First hole band in a continuum model of MoSe₂/WS₂ at 3°

Take a moiré period of 5.0 nm and a mass of 0.6 mₑ, rounded so that a wave p = (h, j), in reciprocal vectors 60° apart, costs 134|p|² = 134(h² + hj + j²) meV. Summing over g = (1, 0), (−1, 1), (0, −1), and with illustrative couplings, one valley's holes see −30 Σ cos(g·r + 140°). K is (1/3, 1/3). With bands E₁(k) ≤ E₂(k) ≤ …, bound the first one's width W and the gap Δ = min E₂ − max E₁.

Bounds not marked as approximate are rounded outwards (lower ones down, upper ones up), scaled squared distances up and margins down. Percentages and bounds on W and Δ come from the printed numbers.

The potential is at least −84.6, so H ≥ 134|p|² − 84.6. Using that on the waves beyond a cutoff, in the Schur complement, gives a lower matrix to set against Ritz's. At Γ and ±K, combine each wave with its turns by 120°, which takes (1, 0) to (−1, 1), and by 240°, weighted by 1, ωᵐ and ω²ᵐ, with ω = exp(2πi/3). H conserves this rotation index m, and the waves with |p|² ≤ 1/3 give these small matrices:

k | m | diagonal entry | lowest level ≤ | with more waves
Γ | 0 | 0 | 0 | [−11.0, −10.9]
Γ | 1 | – | – | [116.3, 116.4]
Γ | 2 | – | – | [116.3, 116.4]
K | 0 | 134/3 − 30 cos 140° ≈ 67.65 | 67.7 | [61.2, 61.3]
K | 1 | 134/3 − 30 cos 260° ≈ 49.88 | 49.9 | [47.7, 47.8]
K | 2 | 134/3 − 30 cos 20° ≈ 16.48 | 16.5 | [9.7, 9.8]

Time reversal gives −K the levels of K, with m = 1 and 2 exchanged. In the whole zone |k| ≤ 1/√3, and one lower matrix serves for all levels below 111 if the omitted waves lie higher:

waves | omitted waves at least | upper − lower for E₁ and E₂ at the corners
13 | 134(√4 − 1/√3)² − 84.6 ≈ 187 | up to about 3.8
19 | 134(√7 − 1/√3)² − 84.6 ≈ 489 | up to about 0.028
37 | 134(√12 − 1/√3)² − 84.6 ≈ 1032 | up to about 2.4×10⁻⁵

The symmetry k → −k, the rotations and a mirror with complex conjugation leave 1/12 of the zone, a triangle with corners Γ = (0, 0), M = (1/2, 0) and K = (1/3, 1/3). Cut it into cells, and let μ ≤ E₁ be the lower matrix's least eigenvalue. For any point c, μ − 134|k − c|² is concave in k, so its least value at the corners bounds the whole cell. With rounded entries, four triangles give E₁ ≥ −11.2:

corners | μ there | c | 134 × squared distance to c | least difference
Γ, (1/4, 0), (1/12, 1/12) | −11.0, −4.4, −8.7 | (0.03, 0) | 0.2, 6.5, 2.0 | −11.2
(1/12, 1/12), (1/4, 0), (1/6, 1/6) | −8.7, −4.4, −2.4 | (1/12, 1/12) | 0, 2.8, 2.8 | −8.7
(1/6, 1/6), M, K | −2.4, 6.5, 9.7 | (0.2, 0.15) | 0.2, 9.1, 10.2 | −2.6
(1/4, 0), M, (1/6, 1/6) | −4.4, 6.5, −2.4 | (0.24, 0.02) | 0.1, 8.5, 2.2 | −4.6

From above, freeze each cell's lowest state at its centre. Its energy is convex in k, so the corners prove E₁ ≤ 16.0, as the worst cell keeps the better bound that the same test gave on a larger cell, from which it was cut:

corners | frozen state's energy there | bound kept from a larger cell
Γ, (1/4, 0), (1/6, 1/6) | −10.0, −4.0, −1.6 | –
(1/6, 1/6), (1/3, 1/12), K | 0.2, 3.7, 17.7 | 16.0 on (1/6, 1/6), M, K
(1/4, 0), M, (1/6, 1/6) | −3.5, 13.4, −1.3 | –
(1/3, 1/12), M, K | 5.5, 8.4, 14.7 | –

E₂ is bounded from below like E₁, after adding to the lower matrix a large multiple of the projector on the centre's lowest state, which has rank one. Conversely, E₁ ≤ −10.97046 at Γ, E₁ ≥ 9.73618 at K and E₂ ≤ 42.74997 at M, so Δ ≤ 33.01379 and W ≥ 20.70664. The slack is the distance to that, as a share of it. Now bisect the worst cell repeatedly, each half keeping its parent's bound if that is better. Here the corner values and distances aren't rounded.

triangles, at most | min E₁ ≥ | max E₁ ≤ | min E₂ ≥ | W ≤ | slack | time
4 | −11.1 | 16.0 | 38.1 | 27.1 | 31% | 0.1 s
16 | −10.98 | 10.05 | 42.66 | 21.03 | 1.6% | 0.5 s
64 | −10.97049 | 9.73621 | 42.74995 | 20.70670 | 0.00029% | 1.6 s

So 20.70664 ≤ W ≤ 20.70670 and 33.01374 ≤ Δ ≤ 33.01379 meV. The band is isolated, with Δ/W ≥ 1.5, and has m = 0, 2 and 1 at Γ, K and −K.

As the amplitude varies from its 30 meV, these are the lowest state's m and the least margin by which it lies below the next:

amplitude | Γ | K | −K
2 | 0, by 132 | 2, by 2.2 | 1, by 2.2
6 | 0, by 128 | 2, by 6.9 | 1, by 6.9
20 | 0, by 121 | 2, by 24 | 1, by 24
60 | 0, by 137 | 2, by 80 | 1, by 80